A two-dimensional donor in a disc with a magnetic field and a Robin wall: Temple and Lehmann bounds

In effective atomic units, H = ½(−i∇ + A)² − 1/r acts in the 2D continuum region r < 8, with ∂ψ/∂r = −0.25ψ at r = 8. The vector potential A_φ = 0.025r describes a uniform field B = 0.05. States go as e^(imφ). Enclose E, the lowest level with m = −1. Levels are counted within that sector.

Bounds, including intermediate ones, are rounded outwards (lower ones down, upper ones up). Gaps and percentages come from the printed numbers.

If E < ρ ≤ E₂, the second level, then (H − E)(H − ρ) ≥ 0. That gives Temple's E ≥ ⟨H⟩ − variance/(ρ − ⟨H⟩) whenever ⟨H⟩ < ρ. Here ½(m/r + A_φ)² = 0.5/r² − 0.025 + 0.0003125r². A polynomial with one node whose local energy Hψ/ψ is proved to exceed −0.065 shows that E₂ does too. Rounding down, take ρ = −0.07.

Put r = 8x and write the radial function as r f(x). On 0 < x < 1,
  Hf = [−25x f″ − 75f′ − (400 + 80x − 64x³)f]/(3200x).
The measure is x³ dx, and f needs f′(1) = −3f(1). The first four basis functions are
  f₁ = 4 − 3x,  Hf₁ = −(55/128)/x + 11/40 + (3/40)x + (2/25)x² − (3/50)x³
  f₂ = 5x − 4x²,  Hf₂ = −(15/128)/x − 3/8 + (3/8)x + (1/10)x² + (1/10)x³ − (2/25)x⁴
  f₃ = 6x² − 5x³,  Hf₃ = −3/8 − (21/128)x + (19/40)x² + (1/8)x³ + (3/25)x⁴ − (1/10)x⁵
  f₄ = 7x³ − 6x⁴,  Hf₄ = −(105/128)x + (1/4)x² + (23/40)x³ + (3/20)x⁴ + (7/50)x⁵ − (3/25)x⁶
i, j | ⟨fᵢ, fⱼ⟩ | ⟨fᵢ, Hfⱼ⟩ | ⟨Hfᵢ, Hfⱼ⟩
1, 1 | 7/10 | −29807/268800 | 2423349/102400000
1, 2 | 23/42 | −20359/268800 | ≈0.0152341667
2, 2 | 19/42 | −211601/4032000 | ≈0.0102785887
1, 3 | 25/56 | −4517/80640 | ≈0.0109417905
2, 3 | 193/504 | −855623/22176000 | ≈0.00784782985
3, 3 | 1/3 | −2435687/88704000 | ≈0.00651663412
1, 4 | 3/8 | −193703/4435200 | ≈0.00854599458
2, 4 | 119/360 | −131167/4435200 | ≈0.00654211970
3, 4 | 97/330 | −658381/32947200 | ≈0.00595044295
4, 4 | 29/110 | −122431/9225216 | ≈0.00598417671

Alone, f₁ has ⟨H⟩ = −29807/188160 ≈ −0.1584 and variance 0.008713. Subtracting 0.008713/0.0884 ≈ 0.0986 gives E ≥ −0.2570.
The 2×2 secular equation ε² + 0.235204ε + 0.00494098 ≈ 0 has roots −0.21188 and −0.023319 (rounded up), so E ≤ −0.21188. Lehmann's vector, which maximizes the Temple bound, is near
  f = 2f₁ − f₂ = 8 − 11x + 4x²,
  Hf = −(95/128)/x + 37/40 − (9/40)x + (3/50)x² − (11/50)x³ + (2/25)x⁴,
with ⟨H⟩ ≈ −0.1818 and variance 0.008380. Subtracting 0.008380/0.1118 ≈ 0.0750 gives E ≥ −0.2568.
The 3×3 secular equation ε³ + 0.0272715ε² − 0.0657493ε − 0.00378944 ≈ 0 has roots −0.23714, −0.059353 and 0.26923 (rounded up), so E ≤ −0.23714. Lehmann's vector is near
  f = f₁ + f₂ − f₃ = 4 + 2x − 10x² + 5x³,
  Hf = −(35/64)/x + 11/40 + (393/640)x − (59/200)x² − (17/200)x³ − (1/5)x⁴ + (1/10)x⁵,
with ⟨H⟩ ≈ −0.1660 and variance 0.008598. Subtracting 0.008598/0.096 ≈ 0.0896 gives E ≥ −0.2556.
The 4×4 secular equation ε⁴ − 0.683571ε³ − 0.119872ε² + 0.0369042ε + 0.00266304 ≈ 0 has roots −0.24404, −0.064143, 0.22061 and 0.77116 (rounded up), so E ≤ −0.24404. Lehmann's vector is near
  f = 3f₁ − 6f₂ + 7f₃ − 3f₄ = 12 − 39x + 66x² − 56x³ + 18x⁴,
  Hf = −(75/128)/x + 9/20 − (57/80)x + (443/200)x² − (163/100)x³ + (87/100)x⁴ − (28/25)x⁵ + (9/25)x⁶,
with ⟨H⟩ ≈ −0.18275 and variance 0.0079024. Subtracting 0.0079024/0.11275 ≈ 0.07009 gives E ≥ −0.2529.

More polynomials close the gap, which is given relative to Δ = E₂ − E ≈ 0.181:
functions | Ritz upper | Temple with Ritz's vector | Lehmann lower | gap/Δ | seconds
1 | −0.158 | −0.257 | −0.257 | 0.55 | 0.001
2 | −0.211 | −0.305 | −0.256 | 0.25 | 0.003
3 | −0.237 | −0.289 | −0.255 | 0.099 | 0.004
4 | −0.2440 | −0.2573 | −0.2528 | 0.049 | 0.004
6 | −0.24503 | −0.24517 | −0.24514 | 6.1e-4 | 0.008
8 | −0.24503593 | −0.24503623 | −0.24503613 | 1.1e-6 | 0.01
11 | −0.2450359423045 | −0.2450359423094 | −0.2450359423072 | 1.5e-11 | 0.02

At ρ = −0.07, raising the lower bound from −0.2528 to −0.2450359423072 closes 88% of the 4-function gap.

Local-energy bounds on the lowest level at five values of m:
m | lower | upper
1 | −0.19504 | −0.19503
0 | −1.99989 | −1.99988
−1 | −0.24504 | −0.24503
−2 | −0.11188 | −0.11187
−3 | −0.04069 | −0.04068
So E lies above the lowest level of m = 0, and below every level of m = 1, −2 and −3.